# A lower bound on the energy of every unrestricted Hartree–Fock determinant with a given spin projection: 6 electrons in 5 orbitals of CoB at 1.64 Å

CoB, with its nuclei 1.64 Å apart along z. We keep 6 electrons in 5 localized ROHF/def2-TZVP orbitals of the triplet, and freeze the other 26. Filled in the mean field: 1 = dyz(Co), 2 = σ(Co–B). Half filled: 3 = dz²(Co), 4 = dx²−y²(Co). Empty: 5 = σ*(Co–B).

H = Σ h_pq E_pq + ½ Σ (pq|rs) (E_pq E_rs − δ_qr E_ps), where E_pq = a†_p↑ a_q↑ + a†_p↓ a_q↓. It is defined by these rounded integrals, in units of 5 millihartree, with h_pq = h_qp and (pq|rs) = (qp|rs) = (rs|pq). Any others are zero.
h11 = −745, h22 = −518, h33 = −718, h44 = −752, h55 = −382, h23 = −98, h24 = −1, h25 = 4, h34 = −8, h35 = −90, h45 = −2
(11|11) = 164, (11|22) = 88, (11|33) = 152, (11|44) = 162, (11|55) = 76, (22|22) = 86, (22|33) = 85, (22|44) = 85, (22|55) = 69, (33|33) = 156, (33|44) = 157, (33|55) = 75, (44|44) = 188, (44|55) = 75, (55|55) = 62
(12|12) = 4, (13|13) = 4, (14|14) = 6, (15|15) = 2, (23|23) = 8, (24|24) = 1, (25|25) = 18, (34|34) = 7, (35|35) = 9, (45|45) = 1
(11|23) = 22, (11|25) = 2, (11|34) = 3, (11|35) = 26, (11|45) = 1, (22|23) = 10, (22|25) = −16, (22|35) = 6, (33|23) = 23, (33|25) = 5, (33|35) = 27, (44|23) = 21, (44|25) = 6, (44|35) = 27, (55|23) = 8, (55|25) = −8, (55|35) = 6
(12|13) = 1, (12|14) = −2, (13|14) = −1, (13|15) = 1, (23|25) = −2, (23|35) = 6, (24|45) = 1, (25|35) = 3, (34|45) = 2

Proved bounds are rounded outwards, and the gaps between them come from the printed numbers. Means, estimates and other approximate numbers below are rounded one at a time, so a list of them can miss its exact total in the last digit, and one that shows as zero may just be small.

Let E be the lowest energy of any single determinant with four up and two down electrons, whose orbitals are real combinations of these and may differ between the spins. A self-consistent field calculation finds only a stationary point. The aim is to prove how far below it the global minimum can be.

## The energy as a quadratic polynomial

A determinant is described by a density matrix γ for each spin, which is symmetric, has γ² = γ, and has the number of electrons as its trace. The mean-field determinant |22↑↑0⟩ has the energy −2303. If δ↑ and δ↓ are the changes in γ from it, and δ is their sum, the energy changes by exactly
Σ_σ tr F_σ δ_σ + ½ Σ (pq|rs) δ_pq δ_rs − ½ Σ_σ Σ (pr|qs) δ_σpq δ_σrs.
Its Fock matrix F_σpq = h_pq + Σ (pq|rs)(γ↑ + γ↓)_rs − Σ (pr|qs) γ_σrs is
for spin up: F11 = −105, F22 = −99, F33 = −106, F44 = −115, F55 = 28, F23 = −24, F24 = 1, F25 = −4, F34 = −1
for spin down: F11 = −95, F22 = −90, F33 = 57, F44 = 80, F55 = 38, F23 = −1, F24 = 1, F25 = 3, F34 = −1, F35 = 29
The exchange term makes this polynomial non-convex. But we may add Σ_σ tr Λ_σ (γ_σ² − γ_σ) for any symmetric matrices Λ, as that is zero for every determinant. It adds tr Λ δ² to the quadratic part. If that makes it positive definite, completing the square gives a lower bound. We settle for the first such bound that comes within 2 millihartree of our upper bound, if one does.

## The natural multipliers

To cancel the linear terms among the filled orbitals and among the empty ones, take Λ = γ (μ − F) γ + (1 − γ)(F − μ)(1 − γ), where μ is free because the trace of δ_σ is zero. That leaves only the elements of F between filled and empty orbitals, which vanish at a stationary point. Choose μ to make the quadratic part as positive as possible:
for spin up, μ = 2: Λ11 = 107, Λ22 = 101, Λ33 = 108, Λ44 = 117, Λ55 = 26, Λ23 = 24, Λ24 = −1, Λ34 = 1
for spin down, μ = −17: Λ11 = 78, Λ22 = 73, Λ33 = 74, Λ44 = 97, Λ55 = 55, Λ34 = −1, Λ35 = 29

Two kinds of change are most likely to make the quadratic part negative, because they move the two spins oppositely and so cost no Coulomb energy. Let Δ = F_aa − F_ii, averaged over the spins that move. Rotating a filled orbital i towards an empty one a, with δ↑_ia = −δ↓_ia = x, gives 2x² (Δ − (ii|aa) − (ia|ia)). Moving occupation, with δ↑_aa = −δ↑_ii = −δ↓_aa = δ↓_ii = x, gives 2x² (Δ − ½ (ii|ii) − ½ (aa|aa) + (ia|ia)). When only one spin can move, either kind gives x² (Δ − (ii|aa) + (ia|ia)).

| i → a | Δ | bracket for rotating | bracket for moving occupation |
| --- | --- | --- | --- |
| 1 → 3, down only | 152 | 4 | 4 |
| 1 → 4, down only | 175 | 19 | 19 |
| 1 → 5 | 133 | 55 | 22 |
| 2 → 3, down only | 147 | 70 | 70 |
| 2 → 4, down only | 170 | 86 | 86 |
| 2 → 5 | 127.5 | 40.5 | 71.5 |
| 3 → 5, up only | 134 | 68 | 68 |
| 4 → 5, up only | 143 | 69 | 69 |

Here the quadratic part isn't positive. Its lowest eigenvalue, for tr δ↑² + tr δ↓² = 1, is about −3.3. For example, with the nonzero elements
δ↓12 = 1, δ↓13 = 2
it is −1. Either there is a lower determinant, or these multipliers are too weak to show that there isn't.

## A lower determinant

Going downhill numerically from 40 random starts, and keeping the lowest result, leads to these orbitals, as unnormalized combinations of orbitals 1 to 5:
for spin up: (1, 0, 0, 0, 0), (0, 1, 0, 0, 0.11), (0, 0, 1, 0, −0.03) and (0, 0, 0, 1, 0)
for spin down: (1, 0, 0, 0, 0) and (0, 1, 0.05, −0.01, −0.1)
Its occupations are about (2.00, 1.98, 1.00, 1.00, 0.02), and its mean of S² is about 2.04. Evaluating its energy exactly gives E ≤ −2303.80, which is about 0.80 below the mean field.

Its Fock matrix, which the working uses unrounded, has these elements, apart from any that round to zero:
for spin up: F11 = −104.5, F22 = −95, F33 = −105.2, F44 = −114.7, F55 = 29.6, F23 = −23.9, F24 = 1, F25 = −13.1, F34 = −1, F35 = 1.3
for spin down: F11 = −94.7, F22 = −93.4, F33 = 56.4, F44 = 80.5, F55 = 35.9, F23 = −4.7, F24 = 1.8, F25 = 11.5, F34 = −0.7, F35 = 29.9

With the same rule for Λ about this determinant, the best choice is μ = 2 for spin up and μ = −16 for spin down.

The quadratic part's lowest eigenvalue is then about −2.3, which isn't enough.

## Using the limits on the occupations

So far nothing says directly that each occupation lies between 0 and 1. The term (pp|pp) δ↑_pp δ↓_pp can then be negative even for a filled or an empty orbital, by taking one spin's occupation outside that range. But γ↑_pp γ↓_pp and (1 − γ↑_pp)(1 − γ↓_pp) are nonnegative, so we may subtract multiples of them, which cancels part of that term. Tuning for the most positive quadratic part, with a penalty on large multiples, and then rounding, subtract
13(1 − γ↑11)(1 − γ↓11)

With the same rule for Λ about this determinant, the best choice is μ = 9 for spin up and μ = −17 for spin down.

The quadratic part's lowest eigenvalue is then about −1.7, which isn't enough.

## Tuning all the multipliers

Large enough multipliers always make the quadratic part positive, but they leave a linear term, and completing the square then costs something. Tuning all the multipliers numerically for the best bound, with a safety margin so that the quadratic part stays positive when they are rounded, gives
for spin up: Λ11 = 113.7, Λ22 = 104.7, Λ33 = 114.4, Λ44 = 123.9, Λ55 = 22.6, Λ23 = 23.8, Λ24 = −1, Λ25 = 8.4, Λ34 = 1, Λ35 = −0.2, Λ45 = −0.1
for spin down: Λ11 = 77.6, Λ22 = 76.3, Λ33 = 74.7, Λ44 = 97.7, Λ55 = 54.5, Λ23 = 12.8, Λ24 = 0.3, Λ25 = −3.8, Λ34 = −0.9, Λ35 = 28.2, Λ45 = 0.1
and, in place of any earlier ones, the nonnegative products to subtract are 12.2(1 − γ↑11)(1 − γ↓11).

An exact Cholesky factorization shows that the quadratic part is positive definite on traceless δ↑ and δ↓. Its lowest eigenvalue, for tr δ↑² + tr δ↓² = 1, is about 0.34. Completing the square on the linear terms that remain puts the polynomial's minimum at most 0.01 below −2303.8, so E ≥ −2303.81.

## What correlation adds

Let E′ be the lowest energy of any state of 6 electrons.

H is small enough to diagonalize numerically, so we use the ground state and its energy to choose a short trial state, allowing up to six configurations and 20 determinants in all. For an upper bound, mix these configurations, where |22↑↑0⟩ means a†_1↑ a†_1↓ a†_2↑ a†_2↓ a†_3↑ a†_4↑ acting on the vacuum, and so on:
φ1 = |22↑↑0⟩
φ2 = |20↑↑2⟩
φ3 = |2↑↑↑↓⟩ − 2|2↑↓↑↑⟩ + |2↓↑↑↑⟩
φ4 = |2↑2↑0⟩
φ5 = |202↑↑⟩
The determinant |22↑↑0⟩ has the energy −2·745 − 2·518 − 718 − 752 + 164 + 86 + 4·88 + 2·152 + 2·162 + 2·85 + 2·85 + 157 − 2·4 − 4 − 6 − 8 − 1 − 7 = −2303. By the Slater–Condon rules, the lower triangle of ⟨φi|H + 2303|φj⟩ is
φ1: 0
φ2: 18, 163
φ3: 19, −19, 477
φ4: 1, −3, −65, 70
φ5: −2, 21, 18, −17, 153
Take ψ′ = 50 φ1 − 6 φ2 − 3 φ3 − 3 φ4 + φ5. Then ⟨ψ′|H + 2303|ψ′⟩ = −8276 and ⟨ψ′|ψ′⟩ = 2600, so E′ ≤ −2303 − 8276/2600 ≤ −2306.18.

So no such determinant comes within 2.37 of the true energy.

## Result

So −2303.81 ≤ E ≤ −2303.80 is proved for this Hamiltonian. No such determinant is more than 0.01 below the one that was found.

# The same method for 6 electrons in 5 orbitals of CoB at 1.87 Å

CoB, with its nuclei 1.87 Å apart along z. We keep 6 electrons in 5 localized ROHF/def2-TZVP orbitals of the triplet, and freeze the other 26. Filled in the mean field: 1 = dyz(Co), 2 = σ(Co–B). Half filled: 3 = dz²(Co), 4 = dx²−y²(Co). Empty: 5 = σ*(Co–B).

H = Σ h_pq E_pq + ½ Σ (pq|rs) (E_pq E_rs − δ_qr E_ps), where E_pq = a†_p↑ a_q↑ + a†_p↓ a_q↓. It is defined by these rounded integrals, in units of 5 millihartree, with h_pq = h_qp and (pq|rs) = (qp|rs) = (rs|pq). Any others are zero.
h11 = −734, h22 = −472, h33 = −722, h44 = −735, h55 = −365, h23 = −66, h24 = −1, h25 = −5, h34 = −8, h35 = −77, h45 = −2
(11|11) = 170, (11|22) = 79, (11|33) = 160, (11|44) = 164, (11|55) = 72, (22|22) = 84, (22|33) = 78, (22|44) = 76, (22|55) = 65, (33|33) = 168, (33|44) = 162, (33|55) = 71, (44|44) = 186, (44|55) = 71, (55|55) = 60
(12|12) = 3, (13|13) = 4, (14|14) = 7, (15|15) = 1, (23|23) = 4, (24|24) = 1, (25|25) = 16, (34|34) = 8, (35|35) = 7, (45|45) = 1
(11|23) = 15, (11|25) = 5, (11|34) = 3, (11|35) = 24, (11|45) = 1, (22|23) = 7, (22|25) = −17, (22|35) = 3, (33|23) = 16, (33|25) = 6, (33|35) = 25, (44|23) = 13, (44|25) = 8, (44|35) = 24, (55|23) = 5, (55|25) = −7, (55|35) = 4
(12|13) = 1, (12|14) = −1, (13|14) = −2, (13|15) = 1, (14|15) = −1, (23|25) = −2, (23|35) = 4, (24|45) = 1, (25|35) = 2, (34|45) = 1

Let E be the lowest energy of any single determinant with four up and two down electrons, whose orbitals are real combinations of these and may differ between the spins.

## The energy as a quadratic polynomial

The mean-field determinant |22↑↑0⟩ has the energy −2211.
Its Fock matrix F_σpq = h_pq + Σ (pq|rs)(γ↑ + γ↓)_rs − Σ (pr|qs) γ_σrs is
for spin up: F11 = −96, F22 = −84, F33 = −100, F44 = −109, F55 = 26, F23 = −17, F25 = −3, F35 = 1, F45 = 1
for spin down: F11 = −85, F22 = −79, F33 = 76, F44 = 85, F55 = 34, F23 = −1, F25 = 2, F35 = 27, F45 = 1

## The natural multipliers

Choose μ to make the quadratic part as positive as possible:
for spin up, μ = −6: Λ11 = 90, Λ22 = 78, Λ33 = 94, Λ44 = 103, Λ55 = 32, Λ23 = 17
for spin down, μ = −7: Λ11 = 78, Λ22 = 72, Λ33 = 83, Λ44 = 92, Λ55 = 41, Λ35 = 27, Λ45 = 1

| i → a | Δ | bracket for rotating | bracket for moving occupation |
| --- | --- | --- | --- |
| 1 → 3, down only | 161 | 5 | 5 |
| 1 → 4, down only | 170 | 13 | 13 |
| 1 → 5 | 120.5 | 47.5 | 6.5 |
| 2 → 3, down only | 155 | 81 | 81 |
| 2 → 4, down only | 164 | 89 | 89 |
| 2 → 5 | 111.5 | 30.5 | 55.5 |
| 3 → 5, up only | 126 | 62 | 62 |
| 4 → 5, up only | 135 | 65 | 65 |

Here the quadratic part isn't positive. Its lowest eigenvalue, for tr δ↑² + tr δ↓² = 1, is about −4.3. For example, with the nonzero elements
δ↑11 = −1, δ↑22 = 1, δ↑33 = −1, δ↑44 = −1, δ↑55 = 2, δ↑25 = −1, δ↓11 = 2, δ↓22 = −1, δ↓44 = 1, δ↓55 = −2, δ↓25 = 1, δ↓35 = 1
it is −68. Either there is a lower determinant, or these multipliers are too weak to show that there isn't.

## A lower determinant

Going downhill numerically from 40 random starts, and keeping the lowest result, leads to these orbitals, as unnormalized combinations of orbitals 1 to 5:
for spin up: (1, 0, 0, 0, 0), (0, 1, 0, 0, 0.11), (0, 0, 1, 0, −0.04) and (0, 0, 0, 1, −0.01)
for spin down: (1, 0, 0, 0, 0) and (0, 1, 0.05, 0, −0.1)
Its occupations are about (2.00, 1.98, 1.00, 1.00, 0.02), and its mean of S² is about 2.04. Evaluating its energy exactly gives E ≤ −2211.63, which is about 0.63 below the mean field.

Its Fock matrix, which the working uses unrounded, has these elements, apart from any that round to zero:
for spin up: F11 = −96.5, F22 = −80, F33 = −99.3, F44 = −109.7, F55 = 27.1, F23 = −17, F25 = −11.4, F34 = 0.3, F35 = 3.1, F45 = 1.7
for spin down: F11 = −85.6, F22 = −82.5, F33 = 74.5, F44 = 84.6, F55 = 32, F23 = −4.9, F25 = 10, F35 = 27.3, F45 = 1

With the same rule for Λ about this determinant, the best choice is μ = −7 for spin up and μ = −6 for spin down.

The quadratic part's lowest eigenvalue is then about −3.1, which isn't enough.

## Using the limits on the occupations

Tuning for the most positive quadratic part, with a penalty on large multiples, and then rounding, subtract
10(1 − γ↑11)(1 − γ↓11) + 28 γ↑55 γ↓55

With the same rule for Λ about this determinant, the best choice is μ = 12 for spin up and μ = −5 for spin down.

The quadratic part's lowest eigenvalue is then about −0.097, which isn't enough.

## Tuning all the multipliers

Tuning all the multipliers numerically for the best bound, with a safety margin so that the quadratic part stays positive when they are rounded, gives
for spin up: Λ11 = 109, Λ22 = 93, Λ33 = 111.9, Λ44 = 122.3, Λ55 = 16.6, Λ23 = 16.9, Λ24 = −0.1, Λ25 = 7.8, Λ34 = −0.3, Λ35 = −2, Λ45 = −1.1
for spin down: Λ11 = 80.7, Λ22 = 77.8, Λ33 = 80.4, Λ44 = 89.5, Λ55 = 38.1, Λ23 = 7.4, Λ24 = 0.1, Λ25 = −5.4, Λ35 = 26.2, Λ45 = 1
and, in place of any earlier ones, the nonnegative products to subtract are 6.5(1 − γ↑11)(1 − γ↓11) + 29.7 γ↑55 γ↓55.

An exact Cholesky factorization shows that the quadratic part is positive definite on traceless δ↑ and δ↓. Its lowest eigenvalue, for tr δ↑² + tr δ↓² = 1, is about 0.29. Completing the square on the linear terms that remain puts the polynomial's minimum at most 0.02 below −2211.63, so E ≥ −2211.65.

## What correlation adds

Let E′ be the lowest energy of any state of 6 electrons.

H is small enough to diagonalize numerically, so we use the ground state and its energy to choose a short trial state, allowing up to six configurations and 20 determinants in all. For an upper bound, mix these configurations, where |22↑↑0⟩ means a†_1↑ a†_1↓ a†_2↑ a†_2↓ a†_3↑ a†_4↑ acting on the vacuum, and so on:
φ1 = |22↑↑0⟩
φ2 = |20↑↑2⟩
φ3 = |2↑↑↑↓⟩ − 2|2↑↓↑↑⟩ + |2↓↑↑↑⟩
φ4 = |2↑2↑0⟩
φ5 = |202↑↑⟩
φ6 = |220↑↑⟩
The determinant |22↑↑0⟩ has the energy −2·734 − 2·472 − 722 − 735 + 170 + 84 + 4·79 + 2·160 + 2·164 + 2·78 + 2·76 + 162 − 2·3 − 4 − 7 − 4 − 1 − 8 = −2211. By the Slater–Condon rules, the lower triangle of ⟨φi|H + 2211|φj⟩ is
φ1: 0
φ2: 16, 139
φ3: 13, −13, 373
φ4: 1, −2, −70, 81
φ5: −2, 23, 15, −20, 154
φ6: −1, −2, 36, 4, 4, 62
Take ψ′ = 50 φ1 − 6 φ2 − 3 φ3 − 3 φ4 + φ5 + 2 φ6. Then ⟨ψ′|H + 2211|ψ′⟩ = −7170 and ⟨ψ′|ψ′⟩ = 2604, so E′ ≤ −2211 − 7170/2604 ≤ −2213.75.

So no such determinant comes within 2.1 of the true energy.

## Result

So −2211.65 ≤ E ≤ −2211.63 is proved for this Hamiltonian. No such determinant is more than 0.02 below the one that was found.

# The same method for 6 electrons in 5 orbitals of CoB at 2.20 Å

CoB, with its nuclei 2.20 Å apart along z. We keep 6 electrons in 5 localized ROHF/def2-TZVP orbitals of the triplet, and freeze the other 26. Filled in the mean field: 1 = dyz(Co), 2 = σ(Co–B). Half filled: 3 = dz²(Co), 4 = dx²−y²(Co). Empty: 5 = σ*(Co–B).

H = Σ h_pq E_pq + ½ Σ (pq|rs) (E_pq E_rs − δ_qr E_ps), where E_pq = a†_p↑ a_q↑ + a†_p↓ a_q↓. It is defined by these rounded integrals, in units of 5 millihartree, with h_pq = h_qp and (pq|rs) = (qp|rs) = (rs|pq). Any others are zero.
h11 = −721, h22 = −416, h33 = −718, h44 = −717, h55 = −346, h23 = −41, h25 = −22, h34 = −9, h35 = −57, h45 = −1
(11|11) = 174, (11|22) = 69, (11|33) = 166, (11|44) = 166, (11|55) = 67, (22|22) = 78, (22|33) = 69, (22|44) = 67, (22|55) = 61, (33|33) = 176, (33|44) = 165, (33|55) = 67, (44|44) = 185, (44|55) = 66, (55|55) = 58
(12|12) = 2, (13|13) = 5, (14|14) = 7, (15|15) = 1, (23|23) = 2, (24|24) = 1, (25|25) = 16, (34|34) = 8, (35|35) = 4, (45|45) = 1
(11|23) = 9, (11|25) = 9, (11|34) = 4, (11|35) = 18, (22|23) = 4, (22|25) = −15, (22|35) = 2, (33|23) = 10, (33|25) = 10, (33|35) = 20, (44|23) = 8, (44|25) = 11, (44|35) = 18, (55|23) = 3, (55|25) = −7, (55|35) = 3
(12|13) = 1, (12|14) = −1, (12|15) = 1, (13|14) = −2, (13|15) = 1, (14|15) = −1, (23|25) = −1, (23|35) = 2, (24|45) = 1, (25|35) = 2, (34|45) = 1

Let E be the lowest energy of any single determinant with four up and two down electrons, whose orbitals are real combinations of these and may differ between the spins.

## The energy as a quadratic polynomial

The mean-field determinant |22↑↑0⟩ has the energy −2107.
Its Fock matrix F_σpq = h_pq + Σ (pq|rs)(γ↑ + γ↓)_rs − Σ (pr|qs) γ_σrs is
for spin up: F11 = −91, F22 = −69, F33 = −98, F44 = −102, F55 = 21, F23 = −12, F24 = 1, F25 = −2, F34 = 1
for spin down: F11 = −79, F22 = −66, F33 = 86, F44 = 91, F55 = 26, F23 = −2, F24 = 1, F25 = 1, F34 = 1, F35 = 21

## The natural multipliers

Choose μ to make the quadratic part as positive as possible:
for spin up, μ = −5: Λ11 = 86, Λ22 = 64, Λ33 = 93, Λ44 = 97, Λ55 = 26, Λ23 = 12, Λ24 = −1, Λ34 = −1
for spin down, μ = −3: Λ11 = 76, Λ22 = 63, Λ33 = 89, Λ44 = 94, Λ55 = 29, Λ34 = 1, Λ35 = 21

| i → a | Δ | bracket for rotating | bracket for moving occupation |
| --- | --- | --- | --- |
| 1 → 3, down only | 165 | 4 | 4 |
| 1 → 4, down only | 170 | 11 | 11 |
| 1 → 5 | 108.5 | 40.5 | −6.5 |
| 2 → 3, down only | 152 | 85 | 85 |
| 2 → 4, down only | 157 | 91 | 91 |
| 2 → 5 | 91 | 14 | 39 |
| 3 → 5, up only | 119 | 56 | 56 |
| 4 → 5, up only | 123 | 58 | 58 |

Here the quadratic part isn't positive. Its lowest eigenvalue, for tr δ↑² + tr δ↓² = 1, is about −9.5. For example, with the nonzero elements
δ↑11 = −1, δ↑33 = −1, δ↑44 = −1, δ↑55 = 3, δ↑25 = −1, δ↓11 = 1, δ↓44 = 1, δ↓55 = −2, δ↓25 = 1
it is −37. Either there is a lower determinant, or these multipliers are too weak to show that there isn't.

## A lower determinant

Going downhill numerically from 40 random starts, and keeping the lowest result, leads to these orbitals, as unnormalized combinations of orbitals 1 to 5:
for spin up: (1, 0, 0, 0, 0), (0, 1, 0, 0, 0.14), (0, 0, 1, 0, −0.02) and (0, 0, 0, 1, 0)
for spin down: (1, 0, 0, 0, 0) and (0, 1, 0.05, −0.01, −0.13)
Its occupations are about (2.00, 1.96, 1.00, 1.00, 0.04), and its mean of S² is about 2.07. Evaluating its energy exactly gives E ≤ −2107.54, which is about 0.54 below the mean field.

Its Fock matrix, which the working uses unrounded, has these elements, apart from any that round to zero:
for spin up: F11 = −90.9, F22 = −64.4, F33 = −97.4, F44 = −101.9, F55 = 22.1, F23 = −12, F24 = 1, F25 = −12.2, F34 = 1, F35 = 0.7
for spin down: F11 = −78.5, F22 = −69.6, F33 = 85.7, F44 = 91.5, F55 = 23.3, F23 = −5.2, F24 = 1.6, F25 = 11.1, F34 = 1.1, F35 = 21.5

With the same rule for Λ about this determinant, the best choice is μ = −8 for spin up and μ = −2 for spin down.

The quadratic part's lowest eigenvalue is then about −8.5, which isn't enough.

## Using the limits on the occupations

Tuning for the most positive quadratic part, with a penalty on large multiples, and then rounding, subtract
12(1 − γ↑11)(1 − γ↓11) + 11(1 − γ↑22)(1 − γ↓22) + 51 γ↑55 γ↓55

With the same rule for Λ about this determinant, the best choice is μ = 6 for spin up and μ = 2 for spin down.

The quadratic part's lowest eigenvalue is then about −0.85, which isn't enough.

## Tuning all the multipliers

Tuning all the multipliers numerically for the best bound, with a safety margin so that the quadratic part stays positive when they are rounded, gives
for spin up: Λ11 = 100.8, Λ22 = 76.6, Λ33 = 105.7, Λ44 = 111.3, Λ55 = 11.9, Λ23 = 10.9, Λ24 = −1, Λ25 = −2.7, Λ34 = −1.5, Λ35 = 6.9, Λ45 = −0.1
for spin down: Λ11 = 82, Λ22 = 71.7, Λ33 = 84.1, Λ44 = 88.2, Λ55 = 20.9, Λ23 = 11.5, Λ24 = 0.1, Λ25 = −7.4, Λ34 = 1.1, Λ35 = 19.2, Λ45 = −0.3
and, in place of any earlier ones, the nonnegative products to subtract are 7.3(1 − γ↑11)(1 − γ↓11) + 38.7 γ↑55 γ↓55.

An exact Cholesky factorization shows that the quadratic part is positive definite on traceless δ↑ and δ↓. Its lowest eigenvalue, for tr δ↑² + tr δ↓² = 1, is about 0.26. Completing the square on the linear terms that remain puts the polynomial's minimum at most 0.12 below −2107.54, so E ≥ −2107.66.

## What correlation adds

Let E′ be the lowest energy of any state of 6 electrons.

H is small enough to diagonalize numerically, so we use the ground state and its energy to choose a short trial state, allowing up to six configurations and 20 determinants in all. For an upper bound, mix these configurations, where |22↑↑0⟩ means a†_1↑ a†_1↓ a†_2↑ a†_2↓ a†_3↑ a†_4↑ acting on the vacuum, and so on:
φ1 = |22↑↑0⟩
φ2 = |20↑↑2⟩
φ3 = |2↑↑↑↓⟩ − |2↑↑↓↑⟩ − |2↑↓↑↑⟩ + |2↓↑↑↑⟩
φ4 = |2↑2↑0⟩
The determinant |22↑↑0⟩ has the energy −2·721 − 2·416 − 718 − 717 + 174 + 78 + 4·69 + 2·166 + 2·166 + 2·69 + 2·67 + 165 − 2·2 − 5 − 7 − 2 − 1 − 8 = −2107. By the Slater–Condon rules, the lower triangle of ⟨φi|H + 2107|φj⟩ is
φ1: 0
φ2: 16, 106
φ3: 6, −6, 136
φ4: 2, −2, −38, 85
Take ψ′ = 20 φ1 − 3 φ2 − φ3 − φ4. Then ⟨ψ′|H + 2107|ψ′⟩ = −1189 and ⟨ψ′|ψ′⟩ = 414, so E′ ≤ −2107 − 1189/414 ≤ −2109.87.

So no such determinant comes within 2.21 of the true energy.

## Result

So −2107.66 ≤ E ≤ −2107.54 is proved for this Hamiltonian. No such determinant is more than 0.12 below the one that was found.